Low levels of a Song–Lin-type potential for bottom–charm mesons, bounded by tangent power laws

In the continuum in three dimensions, H = −0.4∇² + V(r), in GeV and GeV⁻¹, for a reduced mass of 1.25, with V(r) = −0.9/√r + 0.5√r. A level (n,ℓ) has n radial nodes and angular momentum ℓ. Bound (0,0), (0,1), (1,0), (0,3), (2,0), (1,2), (0,4), (2,1) and (3,0), with errors relative to each level's kinetic energy.

Bounds are rounded outwards (lower ones down, upper ones up). Errors and gaps come from the printed numbers.

Here V′ = 0.05(9/r + 5)/√r is positive, and V″ = −0.025(27 + 5r)/r^(5/2). If V is a convex function of h(r), each tangent c + a h lies below V and bounds every level from below, by min–max. Concavity gives upper bounds. Any contact radius t is valid. The tables round the best t, and give the tangent's a and c, the level in the potential a h, and the bound that results. Errors are measured from the middle of the node count's intervals, in the last table.

For h = −1/r, rV″ + 2V′ = 0.075(3/r + 5)/√r is positive, so V is convex in h. Then a = 0.05√t (9 + 5t) and c = 0.15(5t − 3)/√t. The Coulomb levels give E ≥ c − 0.625a²/N², with N = n + ℓ + 1. This is best where t³V′ = 0.05t^(3/2) (9 + 5t) equals 0.8N².
level | N | t | a | c | level of a h | lower | error
(0,0) | 1 | 1.07 | 0.7422 | 0.3408 | −0.3443 | −0.004 | 35%
(0,1) | 2 | 2.2 | 1.48324 | 0.8090 | −0.3438 | 0.465 | 21%
(1,0) | 2 | 2.2 | 1.48324 | 0.8090 | −0.3438 | 0.465 | 59%
(0,3) | 4 | 4.2 | 3.074 | 1.3175 | −0.3691 | 0.948 | 12%
(2,0) | 3 | 3.2 | 2.236 | 1.0901 | −0.3472 | 0.742 | 68%
(1,2) | 4 | 4.2 | 3.074 | 1.3175 | −0.3691 | 0.948 | 34%
(0,4) | 5 | 5.1 | 3.8956 | 1.4945 | −0.3794 | 1.115 | 9.7%
(2,1) | 4 | 4.2 | 3.074 | 1.3175 | −0.3691 | 0.948 | 54%
(3,0) | 4 | 4.2 | 3.074 | 1.3175 | −0.3691 | 0.948 | 73%

For h = r², rV″ − V′ = −0.375(3/r + 1)/√r is negative, so V is concave in h. Then a = 0.025(9 + 5t)/t^(5/2) and c = 0.375(t − 3)/√t. The oscillator gives E ≤ c + M√(0.4a), with M = 4n + 2ℓ + 3. This is best where t³V′ = 0.05t^(3/2) (9 + 5t) equals 0.2M².
level | M | t | a | c | level of a h | upper | error
(0,0) | 3 | 1.64 | 0.12484 | −0.3982 | 0.6704 | 0.273 | 43%
(0,1) | 5 | 2.7 | 0.04696 | −0.0685 | 0.6853 | 0.617 | 23%
(1,0) | 7 | 3.7 | 0.026108 | 0.1365 | 0.7153 | 0.852 | 48%
(0,3) | 9 | 4.7 | 0.016966 | 0.2941 | 0.7414 | 1.036 | 12%
(2,0) | 11 | 5.6 | 0.012464 | 0.4120 | 0.7767 | 1.189 | 47%
(1,2) | 11 | 5.6 | 0.012464 | 0.4120 | 0.7767 | 1.189 | 28%
(0,4) | 11 | 5.6 | 0.012464 | 0.4120 | 0.7767 | 1.189 | 9.3%
(2,1) | 13 | 6.5 | 0.009632 | 0.5148 | 0.8069 | 1.322 | 39%
(3,0) | 15 | 7.3 | 0.0079003 | 0.59681 | 0.84322 | 1.441 | 46%

For h = −1/√r, rV″ + 3V′/2 = 0.25/√r is positive, so V is convex in h. Then a = 0.9 + 0.5t and c = √t. By scaling, E ≥ c + 0.4ε(2.5a)^(4/3), where ε is a node-count bound for −∇² − 1/√r.
level | ε | t | a | c | level of a h | lower | error
(0,0) | −0.43805 | 1.21 | 1.5050 | 1.1000 | −1.0254 | 0.074 | 13%
(0,1) | −0.28662 | 2.3 | 2.0500 | 1.5166 | −1.0130 | 0.503 | 9.8%
(1,0) | −0.26321 | 2.6 | 2.2000 | 1.6125 | −1.0221 | 0.590 | 24%
(0,3) | −0.18401 | 4.3 | 3.0500 | 2.0736 | −1.1046 | 0.969 | 6.2%
(2,0) | −0.19756 | 3.9 | 2.8500 | 1.9748 | −1.0834 | 0.891 | 30%
(1,2) | −0.17682 | 4.5 | 3.1500 | 2.1213 | −1.1081 | 1.013 | 17%
(0,4) | −0.15918 | 5.2 | 3.5000 | 2.2804 | −1.1480 | 1.132 | 5.4%
(2,1) | −0.16942 | 4.8 | 3.3000 | 2.1909 | −1.1297 | 1.061 | 26%
(3,0) | −0.16171 | 5.1 | 3.4500 | 2.2583 | −1.1441 | 1.114 | 33%

For h = √r, rV″ + V′/2 = −0.45/r^(3/2) is negative, so V is concave in h. Then a = 0.9/t + 0.5 and c = −1.8/√t. By scaling, E ≤ c + 0.4ε(2.5a)^(4/5), where ε is a node-count bound for −∇² + √r.
level | ε | t | a | c | level of a h | upper | error
(0,0) | 1.8334 | 1.42 | 1.1338 | −1.5105 | 1.6877 | 0.178 | 16%
(0,1) | 2.3005 | 2.5 | 0.86000 | −1.1384 | 1.6976 | 0.560 | 6.7%
(1,0) | 2.5507 | 3.2 | 0.78125 | −1.0062 | 1.7430 | 0.737 | 16%
(0,3) | 2.9545 | 4.5 | 0.700000 | −0.84853 | 1.84916 | 1.0007 | 2.3%
(2,0) | 3.0512 | 4.8 | 0.68750 | −0.8216 | 1.8824 | 1.061 | 14%
(1,2) | 3.1204 | 5 | 0.68000 | −0.8050 | 1.9082 | 1.104 | 6.4%
(0,4) | 3.2124 | 5.4 | 0.666667 | −0.77460 | 1.93361 | 1.1591 | 1.6%
(2,1) | 3.2859 | 5.7 | 0.65789 | −0.7539 | 1.9570 | 1.204 | 9.5%
(3,0) | 3.4522 | 6.3 | 0.64286 | −0.7171 | 2.0184 | 1.302 | 12%

A validated node count gives the true levels. They are shown with the gap between the best bounds above, the uncertified kinetic energy and mean radius, and the local power 1 + rV″/V′ there:
level | E between | envelope gap | ⟨T⟩ | ⟨r⟩ | power
(0,0) | 0.1202 and 0.1203 | 29% | 0.353 | 1.48 | −0.05
(0,1) | 0.5367 and 0.5368 | 16% | 0.346 | 2.57 | 0.09
(1,0) | 0.6781 and 0.6782 | 40% | 0.363 | 3.32 | 0.15
(0,3) | 0.99212 and 0.99213 | 8.5% | 0.373 | 4.54 | 0.22
(2,0) | 1.0067 and 1.0068 | 44% | 0.388 | 5.02 | 0.24
(1,2) | 1.0794 and 1.0795 | 24% | 0.386 | 5.24 | 0.24
(0,4) | 1.15279 and 1.15280 | 7.0% | 0.388 | 5.46 | 0.25
(2,1) | 1.1658 and 1.1659 | 36% | 0.400 | 5.94 | 0.27
(3,0) | 1.2509 and 1.2510 | 45% | 0.414 | 6.62 | 0.29

Of the eight steps between these levels in order of energy, the envelopes prove (0,0) < (0,1), (0,1) < (1,0), (1,0) < (0,3) and (1,2) < (0,4). Convexity in −1/r itself (Baumgartner–Grosse–Martin) puts (1,0) above (0,1), (1,2) above (0,3), (2,1) above (1,2) and (3,0) above (2,1), in fact by 0.14, 0.087, 0.086 and 0.085. Concavity in r² puts (2,0) below (1,2) and (1,2) below (0,4), in fact by 0.073 and 0.073.